Seven neutrons in the 0i13/2 shell with J = 0 and J = 12 pairing: bounds on the lowest I = 31/2 level

Seven neutrons occupy one j = 13/2 orbit, a finite basis of 14 states, as in the simplest model of ¹⁸⁹Pb on a ¹⁸²Pb core. In MeV,
H = −n₀ − 0.25 n₁₂,
where n_J counts the pairs of angular momentum J = 0, 2, …, 12. Bound E, the lowest of the six levels with total spin I = 31/2.

Bounds are rounded outwards (lower ones down, upper ones up), and the certificate's collected terms down. Gaps and percentages come from the printed numbers.

⟨H⟩ depends only on the mean n_J ≥ 0, so minimizing it under any conditions that every state obeys bounds E from below. There are 7·6/2 = 21 pairs, so E ≥ 21·(−1) = −21. Written as a sum over pairs, I² fixes X = 6 n₂ + 20 n₄ + 42 n₆ + 72 n₈ + 110 n₁₀ + 156 n₁₂ at I(I + 1) + 7·5·j(j + 1) = 1023/4 + 6825/4 = 1962. These sum rules give −11.57, at n₀ = 219/26 and n₁₂ = 327/26.

The square of the rank-k multipole operator (k = 2, …, 13) can't be negative. Recoupled into pairs, it is G_k = 7 + 2 Σ R_k(J) n_J ≥ 0, with R_k(J) = −14{13/2 13/2 J; 13/2 13/2 k} (a 6j symbol). With v particles unpaired (the seniority), the quasi-spin Casimir gives n₀ = (7 − v)(9 − v)/28. The levels divide into 3 with v = 5 and 3 with v = 7, so n₀ ≤ 2/7.

Of these 13 inequalities the minimum violates seven. Each step imposes the violated one that raises the bound most. Only the closest runners-up are named, and bounds come from the unrounded minima.
1. Imposing n₀ ≤ 2/7 gives E ≥ −3.35, at n₀ = 2/7, n₂ ≈ 8.46 and n₁₂ ≈ 12.25. In its place, G₃ (which was −19) would give −5.69, G₁₃ (which was −9.8) would give −5.85 and G₅ (which was −20) would give −6.38.
2. G₃ = 7 − (48620 n₀ + 31603 n₂ + 2105 n₄ − 19994 n₆ − 16654 n₈ + 10725 n₁₀ + 17303 n₁₂)/24310 is −13.3 there. Imposing G₃ ≥ 0 gives E ≥ −3.04, at n₀ = 2/7, n₄ ≈ 7.28, n₆ ≈ 2.45 and n₁₂ ≈ 10.98. In its place, G₁₃ (which was −4.6) would give −3.20, G₅ (which was −7.0) would give −3.23 and G₁₀ (which was −0.62) would give −3.34.
3. G₄ = 7 + (7956 n₀ + 3519 n₂ − 2263 n₄ − 3006 n₆ + 1494 n₈ + 2349 n₁₀ − 3861 n₁₂)/3978 is −9.08 there. Imposing G₄ ≥ 0 gives E ≥ −2.74, at n₀ = 2/7, n₂ ≈ 3.73, n₆ ≈ 3.57, n₈ ≈ 3.60 and n₁₂ ≈ 9.81. In its place, G₆ (which was −1.7) would give −3.02.
4. G₅ = 7 − (184756 n₀ + 39083 n₂ − 81415 n₄ − 2886 n₆ + 64614 n₈ − 60159 n₁₀ + 73931 n₁₂)/92378 is −5.41 there. Imposing G₅ ≥ 0 gives E ≥ −2.56, at n₀ = 2/7, n₂ ≈ 1.62, n₄ ≈ 4.42, n₈ ≈ 4.44, n₁₀ ≈ 1.14 and n₁₂ ≈ 9.10.
5. G₆ = 7 + (41990 n₀ − 969 n₂ − 15865 n₄ + 13521 n₆ − 3489 n₈ − 2425 n₁₀ − 10153 n₁₂)/20995 is −1.11 there. Imposing G₆ ≥ 0 gives E ≥ −2.54, at n₀ = 2/7, n₂ ≈ 1.83, n₄ ≈ 3.76, n₆ ≈ 0.807, n₈ ≈ 3.88, n₁₀ ≈ 1.43 and n₁₂ ≈ 9.01.
Now all 13 hold. For a certificate, subtract the conditions with rounded multipliers, collect terms, and give all 21 pairs the lowest coefficient:
H ≥ H − 1.01 (2/7 − n₀) − 0.053 G₃ − 0.0748 G₄ − 0.0529 G₅ − 0.0196 G₆ + 0.000759 (X − 1962)
≥ −3.1799 + 0.0330 n₀ + 0.0305 n₂ + 0.0305 n₄ + 0.0305 n₆ + 0.0305 n₈ + 0.0305 n₁₀ + 0.0305 n₁₂
≥ −3.1799 + 21·0.0305 ≥ −2.54.
Leaving out one group at a time, the linear program falls to −3.82 without seniority, to −3.34 without the odd-rank G_k and to −3.04 without the even-rank G_k.

Trial states in this sector bound E from above. The best I = 31/2 vector in 26 determinants (20 ms), with n_J ≈ 0.29, 1.20, 2.06, 2.92, 3.43, 4.10, 7.01, gives E ≤ −2.037. (A state of greatest G₂ does as well, to two decimals.) The best vector's excess of 0.503 MeV over −2.54 comes from the certificate's terms (multiplier times value in the unrounded state), led by 0.0748·2.17 for G₄ (32%), 0.053·2.63 for G₃ (28%), 0.0529·2.49 for G₅ (26%) and 0.0196·3.41 for G₆ (13%). The other 1% is rounding and smaller terms.

For O of the form a†a†a† (T1) or a†a†a (T2), the three-body terms of O†O + OO† ≥ 0 cancel, which leaves 34 matrix conditions on the n_J, of size ≤ 7. Step 5 violates 18, above all T2 at rank 7/2. That one implies 11 n₀ + 15 n₂ + 29 n₄ + 25 n₆ + 11 n₈ + 122 n₁₀ − 88 n₁₂ ≥ 0, where step 5 has −416, and this cut alone gives −2.29. With all 34, a minimum (uncertified) has n_J ≈ 0.29, 1.62, 2.23, 2.68, 2.78, 3.99, 7.41.
conditions | E ≥ | gap | time
sum rules | −11.57 | 953% | <1 ms
linear program | −2.54 | 50% | 2 ms
+ T1 | −2.28 | 24% | 20 ms
+ T2 | −2.138 | 10% | 60 ms
Gaps to the upper bound are shares of the 1 MeV spread of the pair energies. So −2.138 ≤ E ≤ −2.037 MeV, with the lower bound from the T2 row, whose own certificate isn't printed.

Nearby spins have these numbers of levels, two lower bounds and upper bound.
I | levels | linear program | + T1, T2 | E ≤
23/2 | 10 | −3.03 | −2.60 | −2.31
25/2 | 11 | −3.05 | −2.63 | −2.33
27/2 | 8 | −3.06 | −2.65 | −2.40
29/2 | 8 | −3.08 | −2.68 | −2.47
31/2 | 6 | −2.54 | −2.14 | −2.03
33/2 | 5 | −3.13 | −2.74 | −2.57
35/2 | 4 | −2.59 | −2.21 | −2.02
37/2 | 4 | −2.62 | −2.25 | −2.20
A further trial vector, of unrestricted spin, puts the ground state at or below −3.10. Run on all 24 possible spins, listed or not, the linear program leaves I = 13/2 or 33/2 for it, the least bound among the rest being −3.08 at I = 29/2. Adding T1 and T2 proves that I = 13/2, the least bound among the rest being −3.01 at I = 21/2, where only the linear program was run.